A moment hierarchy for spins 3/2 on a ring of 13 with second-neighbour bonds

All 13 sites have spin s = 3/2. H = Σ J Sᵢ·Sⱼ over 26 bonds:
J = 1 on the path 1–2–…–13, 1–3, 1–12, 1–13, 2–4, 2–13, 3–5, 4–6, 5–7, 6–8, 7–9, 8–10, 9–11, 10–12, 11–13
It has 6.7×10⁷ states and 26 site symmetries. Enclose its ground-state energy E₀.

Bounds are rounded outwards (lower ones down, upper ones up), and μ is rounded up. Gaps and percentages come from the printed bounds.

Luttinger–Tisza. The matrix J has det(x − J) = (x − 4)(x⁶ + 2x⁵ − 7x⁴ − 19x³ − 8x² + 5x + 1)². Its lowest eigenvalue is about −2.2062 (2-fold), so J + μ ⪰ 0 for μ = 2.207. Then H + ½Σ μSᵢ² is a sum of squares, and E₀ ≥ −½Σ μ s(s+1) = −½(13×2.207×3.75) ≥ −53.796. With s² instead, unentangled states have ⟨H⟩ ≥ −32.278.

Or split H into solvable pieces and their symmetry images, and add up the minima. S(A) sums the spins on the sites A:
  0.25 S₁·S(3,12) ≥ −0.25×(3/2)×(3 + 1) = −1.5 [13 images]
  0.25 S(1,2,3)² ≥ 0.25×(1/2)×(3/2) = 0.1875 [13 images]
Pairs in several pieces get their full J: 2×0.5 = 1 on 1–2; 0.5 + 2×0.25 = 1 on 1–3 (and pairs equivalent by symmetry). Subtract the squares' s(s+1) terms, 9.75×3.75 = 36.5625. So E₀ ≥ −13×1.5 + 13×0.1875 − 36.5625 = −53.625. Luttinger–Tisza's optimum would make 0.25 S(1,2,3)² ≈ 0.08, below its minimum.

From above, couple spins of sizes a and b to c (a ⊗ b → c), step by step. In a coupled state Sᵢ acts as gᵢS(A) (projection theorem), with g = 1 at first. Joining A to B adds the energy K times the product S(A)·S(B), where K = Σ J gᵢgⱼ over the bonds between them:
  Align S(1,4,7) to 9/2: g = 1/3.
  Align S(2,5) to 3: g = 1/2.
  Align S(3,6) to 3: g = 1/2.
  Align S(8,12) to 3: g = 1/2.
  Align S(9,13) to 3: g = 1/2.
  S(8,12) with S₁₀, 3 ⊗ 3/2 → 3/2: product (3.75 − 12 − 3.75)/2 = −6, K = 2×1×(1/2) = 1, energy −6; g scales by (12 − 6)/3.75 = 8/5 and −3/5.
  S(9,13) with S₁₁, 3 ⊗ 3/2 → 3/2: product (3.75 − 12 − 3.75)/2 = −6, K = 2×1×(1/2) = 1, energy −6; g scales by (12 − 6)/3.75 = 8/5 and −3/5.
  S(3,6) with S(9,11,13), 3 ⊗ 3/2 → 9/2: product (24.75 − 12 − 3.75)/2 = 4.5, K = 0, energy 0; g scales by (12 + 4.5)/24.75 = 2/3 and 1/3.
  S(2,5) with S(8,10,12), 3 ⊗ 3/2 → 9/2: product (24.75 − 12 − 3.75)/2 = 4.5, K = 0, energy 0; g scales by (12 + 4.5)/24.75 = 2/3 and 1/3.
  S(2,5,8,10,12) with S(3,6,9,11,13), 9/2 ⊗ 9/2 → 5: product (30 − 24.75 − 24.75)/2 = −9.75, K = 3×1×(1/3)×(1/3) + 2×1×(4/15)×(1/3) + 2×1×(4/15)×(4/15) + 2×1×(−1/5)×(4/15) + 1×(−1/5)×(−1/5) = 44/75, energy −5.72; g scales by 1/2 and 1/2.
  S(1,4,7) with S(2,3,5,6,8…13), 9/2 ⊗ 5 → 1/2: product (0.75 − 24.75 − 30)/2 = −27, K = 8×1×(1/6)×(1/3) + 4×1×(2/15)×(1/3) = 28/45, energy −16.8.
So E₀ ≤ −2×6 − 5.72 − 16.8 = −34.52, with S = 1/2.

Matrix-product states of spin 1/2 keeping 10, 30, 100 and 300 multiplets (7 s) certify E₀ ≤ −38.749, −39.868, −40.060 and −40.069. From below, minimize ⟨H⟩ over moments that obey ⟨O†O⟩ ≥ 0 for O in a growing span of operators, and two commutator conditions that any ground state meets. Quadratics are Sᵢ·Sⱼ, Sᵢ×Sⱼ and the symmetric traceless tensors SᵢᵃSⱼᵇ (also with i = j). Gaps are relative to the best trial energy, −40.069:
  the identity and the 13 spins, which is Luttinger–Tisza with the best μ (6 moments, <0.1 s): E₀ ≥ −53.777, gap 34%
  + quadratics on the 26 bonds (68 moments, <0.1 s): E₀ ≥ −42.072, gap 5.0%
  + quadratics on 52 pairs within distance 2 (141 moments, 0.1 s): E₀ ≥ −41.680, gap 4.0%
  + quadratics on all 78 pairs (153 moments, 0.1 s): E₀ ≥ −41.412, gap 3.4%
  + ⟨[H, Sᵢ·Sⱼ×Sₖ]⟩ = 0 (153 moments, 0.1 s): E₀ ≥ −41.392, gap 3.3%
  + ⟨[O†, [H, O]]⟩ ≥ 0 (153 moments, 0.5 s): E₀ ≥ −41.176, gap 2.8%
  + Sᵢ(Sⱼ·Sₖ) and Sᵢ·Sⱼ×Sₖ on connected sites (915 moments, 2 s): E₀ ≥ −40.553, gap 1.2%
So −3.1195 ≤ E₀/13 ≤ −3.0822. Entanglement gains at least −32.278 + 40.069 = 7.791, and the enclosure's width, 0.484, is 6.2% of that.

The quadratics gain 12.365 in reaching −41.412. That bound falls to −42.795 (11% of the gain lost) without Sᵢ·Sⱼ, falls to −49.009 (61% of the gain lost) without Sᵢ×Sⱼ and falls to −41.439 (under 1% of the gain lost) without the tensors.

Uncertified mean ⟨Sᵢ·Sⱼ⟩ in the last relaxation (trial state in brackets):
  distance 1: −0.95 (−0.97) on 13 pairs like 1–2, −2.17 (−2.11) on 13 pairs like 1–3
  distance 2: 1.72 (1.74) on 13 pairs like 1–4, 0.36 (0.32) on 13 pairs like 1–5
  distance 3: −1.76 (−1.79) on 13 pairs like 1–6, 0.93 (0.96) on 13 pairs like 1–7
The pieces' gap of 34% arises as the trial state's unrounded correlations give 0.25 S₁·S(3,12) ≈ −1.06 against −1.5 and 0.25 S(1,2,3)² ≈ 0.79 against 0.1875.

With ⟨H⟩ at most the trial energy, quadratics and commutators certify that in any ground state ⟨Sᵢ·Sⱼ⟩, averaged over the 13 pairs like 1–2, is in [−1.22, −0.62], out of [−3.75, 2.25]. Likewise S(S+1) ≤ 4.9, so the total spin is at most 3/2.